The Hartree–Fock weight in 2-cyanothiophene, from energy moments

2-Cyanothiophene, C₅H₃NS, is the planar ring S–C(CN)–CH–CH–CH, numbered 1 to 5 in that order, with C6–N7 on C2. The ring atoms lie on a circle in the yz plane, with z pointing from its centre to S1 and numbers increasing from +z towards +y, and outside bonds are radial. It has S1–C2 = 1.73, C2–C3 = 1.40, C3–C4 = 1.41, C4–C5 = 1.39, C5–S1 = 1.71, C2–C6 = 1.41, C6–N7 = 1.16 and C–H = 1.09 Å. Ĥ is the Coulomb Hamiltonian of 8 π electrons (48 more are frozen) in 7 orbitals: π₁² π₂² π₃² π₄² of Hartree–Fock (RHF) in cc-pVDZ, and the 3 virtual π combinations closest to the STO-3G space. Its rounded integrals define a finite-basis problem, not the continuum one. Energies are in mEh, with totals counted from E(RHF) = −643.044 Eh. The Fock levels are π₁ −570 (25% on C2), π₂ −491 (36% on N7), π₃ −371 (52% on S1), π₄ −348 (33% on C2), π₅ 140 (26% on C5), π₆ 297 (40% on C4) and π₇ 403 (37% on C6). Percentages are uncertified weights of orbitals on atoms and, below, of vectors in excitations i → a of the RHF determinant (only the largest are listed).

ψ is the lowest of 490 ¹A′ states (in Cs), with energy E₀. Bound w = |⟨Φ|ψ⟩|², for the RHF determinant Φ, from its Lanczos coefficients a_k (diagonal) and b_k, which encode its energy moments, and a sharp floor under the second level. Bounds are rounded outwards. Widths are taken from the printed bounds; other table entries, intermediate steps and diagnostics use unrounded values.

As exceptions, (V/D)², the share of the variance and the share of the slack come from the printed numbers.

The second ¹A′ level (53% π₃ → π₅), rounded down, is β = 197. A verified Cholesky factorization of Ĥ − β plus a rank-one term proves that only ψ lies below it (this step needs the whole matrix, and is not timed below). So w is Φ's whole weight below 197. These are the heaviest excitations in ψ, each with the norm V and mean energy D of its part of ĤΦ, and the first-order weight (V/D)² (all uncertified):
excitation | coupling V | energy D | (V/D)² | weight in ψ
π₄² → π₅² | 67 | 545 | 0.015 | 0.018
π₃ π₄ → π₅ π₆ | 59 | 771 | 0.0059 | 0.0076
π₂ π₄ → π₅ π₆ | 51 | 976 | 0.0027 | 0.0070
π₁ π₄ → π₅ π₇ | 59 | 1113 | 0.0028 | 0.0061
π₂² → π₅ π₇ | 50 | 1152 | 0.0019 | 0.0034

Their V² make up 28% of the variance, b₁² = 242.43². With a₁ = 0, Cantelli's inequality gives w ≥ 197²/(197² + 242.43²) ≈ 0.397. Next, a₂ = 865.65, so the Ritz values are 432.825 ∓ √(432.825² + 242.43²) = −63.27 and 928.92. As E₀ is below the first, averaging (Ĥ − 928.92)² in Φ gives w ≤ (242.43² + 928.92²)/992.19² ≈ 0.937 (Gauss). For the other side, the pivots of the Lanczos matrix minus β start from d₁ = −197, with d₂ = 865.65 − 197 + 242.43²/197 = 967.0. Closing the chain with a* = β + b₂²/d₂ = 197 + 374.25²/967.0 = 341.8 makes β an eigenvalue, with the levels −92.5, 197 and 1103 (Gauss–Radau) and the lowest eigenvector (1, −0.3814, 0.3287). No spectrum with these moments has less weight below β (Chebyshev–Markov–Stieltjes), so w ≥ 1/(1 + 0.3814² + 0.3287²) ≈ 0.797.

Repeating this for 9 steps (2 ms to find a_k and b_k), the lowest levels also enclose E₀ (Lehmann, Ritz). The last column uses the uncertified w = 0.90796:
k | a_k | b_k | d_k | a* | E₀ ≥ | E₀ ≤ | w ≥ | w ≤ | width/(1 − w)
1 | 0 | 242 | −197 | −101 | −298.4 | 0 | 0.397 | 1 | 6.6
2 | 866 | 374 | 967 | 342 | −92.5 | −63.2 | 0.797 | 0.937 | 1.5
3 | 1376 | 612 | 1034 | 560 | −75.5 | −70.0 | 0.883 | 0.919 | 0.39
4 | 1524 | 743 | 964 | 769 | −73.0 | −71.5 | 0.900 | 0.912 | 0.13
5 | 1856 | 818 | 1087 | 812 | −72.35 | −71.93 | 0.9055 | 0.9096 | 0.045
6 | 1913 | 870 | 1101 | 884 | −72.18 | −72.05 | 0.9072 | 0.9087 | 0.016
7 | 1769 | 797 | 885 | 915 | −72.136 | −72.096 | 0.90773 | 0.90824 | 0.0055
8 | 1703 | 809 | 788 | 1027 | −72.125 | −72.111 | 0.90787 | 0.90807 | 0.0022
9 | 1982 | 945 | 955 | 1132 | −72.1212 | −72.1166 | 0.907919 | 0.907995 | 0.00083

At k = 3, 69% of the slack is in the lower bound, whose spectrum puts 0.054 at 197. The true second level has 0.00024, and the heaviest excited levels have 0.0086 at 455 (33% π₃ π₄ → π₅²), 0.0073 at 489 (18% π₄² → π₅²) and 0.0068 at 780 (13% π₂ π₄ → π₅ π₇), uncertified. Lowering β to 62 or −18 would leave w ≥ 0.811 or 0.527. Knowing E₀ = −72.12 would give Eckart's w ≥ 197/269.12 ≈ 0.732, and Gordon's w ≤ 1/(1 + (72.12/242.43)²) ≈ 0.919, and then [0.889, 0.911] at k = 2, [0.9044, 0.9088] at k = 3 and [0.9070, 0.9083] at k = 4.